Temple and Lehmann bounds for a wine-bottle well in the s wave

In the continuum in three dimensions, H = −∇² + V(r) (ħ = 1, mass ½), with V(r) = −50(1 + 2r²)e^(−r²). Bound the lowest level E with ℓ = 0, using N-term polynomials in r times r e^(−2r) or in r² times r e^(−1.5r²) as reduced radial functions. Errors are relative to the binding energy.

Bounds are rounded outwards (lower ones down, upper ones up), and Temple's parameter ρ is rounded down. Errors and the gap come from the printed numbers.

Temple's bound, E ≥ ⟨H⟩ − σ²/(ρ − ⟨H⟩) with σ² = ⟨H²⟩ − ⟨H⟩², follows from (H − E)(H − ρ) ≥ 0. It needs a ρ above ⟨H⟩ and no higher than the rest of this sector's spectrum. Interval arithmetic shows V ≥ −0.2 − 71.774976 sech²(0.52r). That Pöschl–Teller potential, a constant plus α²s(s − 1)/sinh²(αr) − α²b(b + 1) sech²(αr) with α = 0.52, s = 1 and b = 15.8, adds −α²(b − s − 2n)² to that constant for n nodes. It therefore has its second level at −0.2 − (0.52·12.8)² ≈ −44.502, so take ρ = −44.6. For reference, node counting gives −52.984447 < E < −52.984446. The tables give the N-term Ritz upper bound, that state's variance and Temple bound, and Lehmann's lower bound. Brackets give errors from the middle of the node count's interval.

For u = r e^(−2r), Hu/u = 4/r − 4 − 50e^(−r²) − 100r²e^(−r²). ⟨1/r⟩ = 2, ⟨e^(−r²)⟩ ≈ 0.592748 and ⟨r²e^(−r²)⟩ ≈ 0.231443, so ⟨H⟩ ≈ −48.7817. The square is 16/r² − 32/r + 16 − 400e^(−r²)/r + 400e^(−r²) − 800r e^(−r²) + 800r²e^(−r²) + 2500e^(−2r²) + 10000r²e^(−2r²) + 10000r⁴e^(−2r²), so ⟨H²⟩ ≈ 128.00 − 64.00 + 16.00 − 605.73 + 237.10 − 263.07 + 185.15 + 1068.46 + 1188.77 + 658.11 ≈ 2548.79 and σ² ≈ 169.14. Temple subtracts 169.14/4.1817 ≈ 40.45.
With u normalized and ru added, the matrices of 1, H and H² are S ≈ [[1, 0.75], [0.75, 0.75]], H ≈ [[−48.7817, −34.9212], [−34.9212, −29.4744]] and G ≈ [[2548.79, 1766.85], [1766.85, 1415.53]]. From the unrounded entries, Ritz's equation is λ² + 72.9540λ + 1164.38 ≈ 0. Lehmann's bound, the best Temple bound in the span, is the root below ρ of det(G − ρH − λ(H − ρS)), here λ² + 89.2652λ + 327.736 ≈ 0.
N | Ritz | its σ² | its Temple bound | Lehmann
1 | −48.78 (7.9%) | 169 | −89.3 (69%) | −89.3 (69%)
2 | −49.36 (6.8%) | 177 | −86.6 (63%) | −85.5 (61%)
3 | −51.0 (3.7%) | 72.8 | −62.4 (18%) | −62.1 (17%)
4 | −52.23 (1.4%) | 67.6 | −61.1 (15%) | −57.0 (7.6%)
6 | −52.43 (1.0%) | 47.2 | −58.5 (10%) | −55.7 (5.1%)
8 | −52.85 (0.25%) | 24.5 | −55.9 (5.5%) | −53.98 (1.9%)
At N = 8 (1.8 s), the Ritz state's innermost 1% of probability carries 70% of σ², and its outermost 1% carries 11%.

For u = r e^(−1.5r²), Hu/u = 9 − 9r² − 50e^(−r²) − 100r²e^(−r²). ⟨r²⟩ = 1/2 = 0.5, ⟨e^(−r²)⟩ = 3√3/8 ≈ 0.6495191 and ⟨r²e^(−r²)⟩ = 9√3/64 ≈ 0.2435696, so ⟨H⟩ ≈ −52.3329. The square is 81 − 162r² + 81r⁴ − 900e^(−r²) − 900r²e^(−r²) + 1800r⁴e^(−r²) + 2500e^(−2r²) + 10000r²e^(−2r²) + 10000r⁴e^(−2r²), so ⟨H²⟩ ≈ 81.000 − 81.000 + 33.750 − 584.567 − 219.213 + 274.016 + 1161.895 + 1394.274 + 697.137 ≈ 2757.29 and σ² ≈ 18.56. Temple subtracts 18.56/7.733 ≈ 2.400.
Adding r²u gives S ≈ [[1, 0.5], [0.5, 0.416667]], H ≈ [[−52.3329, −26.6516], [−26.6516, −19.5568]] and G ≈ [[2757.29, 1423.8], [1423.8, 954.84]]. From the unrounded entries, Ritz's equation is λ² + 88.2634λ + 1878.93 ≈ 0. Lehmann's is λ² + 87.2692λ + 1781.62 ≈ 0.
N | Ritz | its σ² | its Temple bound | Lehmann
1 | −52.33 (1.2%) | 18.6 | −54.8 (3.4%) | −54.8 (3.4%)
2 | −52.41 (1.1%) | 18.0 | −54.8 (3.4%) | −54.7 (3.2%)
3 | −52.84 (0.27%) | 6.13 | −53.59 (1.1%) | −53.56 (1.1%)
4 | −52.9707 (0.026%) | 0.848 | −53.073 (0.17%) | −53.068 (0.16%)
6 | −52.9820 (0.0046%) | 0.208 | −53.007 (0.043%) | −53.007 (0.043%)
8 | −52.98396 (0.00092%) | 0.0494 | −52.9899 (0.010%) | −52.9898 (0.010%)
At N = 8 (90 ms), the Ritz state's innermost 1% of probability carries 9% of σ², and its outermost 1% carries 46%. The node count's ρ = −37 would take Lehmann's bound to −52.9870 (0.0048%).

With ρ = −44.6, the tables give at best −52.9898 ≤ E ≤ −52.98396, a gap of 0.011%.